Two qubits with XY exchange, and two modes with anisotropic and transverse coupling

With Pauli matrices X, Y, Z and untruncated oscillators a and b, in units of a's quantum,
H = 1.5Z₁ + 3Z₂ − 0.25(X₁X₂ + Y₁Y₂) + a†a + 0.5b†b + [(0.5(X₁ + X₂) + 0.25i(Y₁ + Y₂))a† + h.c.] + 0.4X₂(b + b†).
Bound the ground energy E from below, by sums of squares and by constraints on the ground state's moments.

Bounds are rounded outwards (lower ones down, upper ones up). Gaps and percentages come from the printed numbers, unless stated otherwise.

H is real and commutes with Z₁Z₂(−1)^(a†a + b†b). A Ritz state with up to 8 quanta gives E ≤ −4.77951610, which is S ≈ 0.280 below the uncoupled level at −4.500. Dropping the squares A†A with A = 0.5(X₁ + X₂) + 0.25i(Y₁ + Y₂) + a and 0.5A†A with A = 0.8X₂ + b leaves −0.945 + 1.75Z₁ + 3.25Z₂ − 0.75X₁X₂ − 0.375Y₁Y₂, so E ≥ −5.9591, a gap of 4.2 S.

Any other squares A†A may be dropped too, if what remains acts on the qubits alone. Letting A combine a, a†, b, b† and qubit operators of the same symmetry gives −4.7958, closing 99% of that gap. Further terms in A, the best pair first, with the runners-up in brackets:
Z₁Z₂a and Z₁Z₂a†: −4.7825, 99.7% closed (in their place, the pair with X₁X₂a would reach about −4.7827 and that with Z₁a −4.7829).

Pruned and rounded, such a certificate is H = R + Σ Qᵢⱼvᵢ†vⱼ, with Q positive semidefinite and given by its lower triangle:
v = (X₁, iY₁, X₂, iY₂, X₁Z₂, iY₁Z₂, a, a†, b, b†, Z₁Z₂a),
Q = [0.777; −0.716, 0.682; 0.106, −0.109, 1.55; −0.1, 0.112, −1.502, 1.477; 0.004, −0.005, 0.22, −0.231, 0.054; 0.005, −0.006, −0.237, 0.228, −0.034, 0.039; 0.17, −0.069, 0.183, −0.072, −0.052, −0.038, 0.793; 0.33, −0.319, 0.317, −0.322, 0.052, −0.038, 0, 0.205; −0.033, −0.034, 0.22, −0.185, −0.036, −0.026, −0.053, 0.029, 0.47; 0.033, −0.034, 0.18, −0.185, 0.036, −0.026, −0.029, 0.053, 0, 0.03; 0, 0, 0, 0, 0, 0, 0, 0, 0, 0, 0.002].
Expanding reproduces H's terms with oscillators, for example:
X₁a: 0.17 + 0.33 = 0.5
iY₁a: 0.069 − 0.319 = −0.25
X₂a: 0.183 + 0.317 = 0.5
iY₂a: 0.072 − 0.322 = −0.25
X₂b: 0.22 + 0.18 = 0.4
a†a: 0.793 + 0.205 + 0.002 = 1
b†b: 0.47 + 0.03 = 0.5
X₁b: −0.033 + 0.033 = 0
iY₁b: 0.034 − 0.034 = 0
iY₂b: 0.185 − 0.185 = 0
What remains is R = −4.814, so E ≥ −4.814. This short version closes 97% of the first gap.

Allowing every A that is linear in the oscillators is the same as minimizing ⟨H⟩ over moments of degree 2 with all ⟨A†A⟩ ≥ 0, and gives −4.779563. An eigenstate also has ⟨[H, O]⟩ = 0, which that optimum violates. Of the most violated cases, these four gain most, with shares from unrounded bounds:
[H, iY₁Z₂b] = 0.4Y₁Y₂ + 0.5X₂b + 3X₁Z₂b − 0.5iY₁Z₂b + 0.5i(Y₁X₂ab − Y₁X₂a†b) + Y₁Y₂ab + Y₁Y₂a†b − Z₁Z₂ab − Z₁Z₂a†b + 0.8(Y₁Y₂b² + Y₁Y₂b†b) has the mean 4.7e-4. Imposed alone, it closes under 1% of what is left.
[H, iY₂b] = −0.4Z₂ + 6X₂b − 0.5iY₂b + 0.5X₁Z₂b − Z₂ab − Z₂a†b − 0.8(Z₂b² + Z₂b†b) has the mean 5.4e-4. Imposed alone, it closes under 1% of what is left.
[H, X₁a] = −0.5 + 0.25Z₁ − 0.5X₁X₂ − 0.25iX₁Y₂ − X₁a + 3iY₁a + 0.5iZ₁Y₂a − 0.5(Z₁a² − Z₁a†a) has the mean 3.0e-4. Imposed alone, it closes under 1% of what is left.
[H, X₂a] = −0.5 + 0.25Z₂ − 0.5X₁X₂ − 0.25iY₁X₂ − X₂a + 6iY₂a + 0.5iY₁Z₂a − 0.5(Z₂a² − Z₂a†a) has the mean 4.0e-4. Imposed alone, it closes under 1% of what is left.
A ground state has ⟨O†[H, O]⟩ ≥ 0 as well, since O cannot lower its energy. The cases that limit the fourth moments are
O = a²: ⟨X₁a†²a + X₂a†²a + 0.5i(Y₁a†²a + Y₂a†²a) + 2a†²a²⟩ ≤ 0.
O = ab: ⟨0.4X₂a†b†a + 0.5(X₁a†b†b + X₂a†b†b) + 0.25i(Y₁a†b†b + Y₂a†b†b) + 1.5a†b†ab⟩ ≤ 0.
O = b²: ⟨0.8X₂b†²b + b†²b²⟩ ≤ 0.

In the table O runs over the products whose commutator fits the degree, and ⟨Oᵢ†[H, Oⱼ]⟩ is a positive matrix.
constraints | moments | lower bound | gap/S | time
degree 2: squares | 65 | −4.779563 | 1.7e-4 | 20 ms
and [H, O] | 65 | −4.779527 | 3.9e-5 | 20 ms
and O†[H, O] | 65 | −4.779527 | 3.9e-5 | 40 ms
degree 4: squares alone | 291 | −4.779562 | 1.6e-4 | 0.2 s
and O†[H, O] for O = a², ab, b² | 291 | −4.7795211 | 1.8e-5 | 0.2 s
and [H, O] | 291 | −4.77951702 | 3.3e-6 | 0.2 s
and O†[H, O] | 291 | −4.77951616* | 2.1e-7 | 0.4 s
*Proved, but the solver was too inaccurate to tell whether these constraints give more.
Squares of degree 4 alone gain nothing beyond numerical accuracy, as their quartic terms cannot cancel. The solver's residuals are bounded with the ground state's ‖aᵏψ‖ ≤ 1.5ᵏ and ‖bᵏψ‖ ≤ 0.8ᵏ, which follow from taking those powers for O. Maximizing ⟨H⟩ under the last row's constraints gives E ≤ −4.7795161 with no trial state.

With ⟨H⟩ held below the Ritz bound, the sixth row encloses these moments of the equal mixture of ground states:
moment | first row's optimum (uncertified) | proved
⟨Z₁⟩ | −0.916 | [−0.9158, −0.9157]
⟨Z₂⟩ | −0.957 | [−0.9566, −0.9565]
⟨X₁X₂⟩ | 0.078 | [0.0779, 0.0780]
⟨Y₁Y₂⟩ | 0.028 | [0.0282, 0.0283]
⟨X₁a⟩ | −0.227 | [−0.2271, −0.2270]
⟨iY₁a⟩ | 0.179 | [0.1790, 0.1791]
⟨X₂a⟩ | −0.154 | [−0.1536, −0.1535]
⟨iY₂a⟩ | 0.113 | [0.1126, 0.1127]
⟨X₂b⟩ | −0.081 | [−0.0810, −0.0809]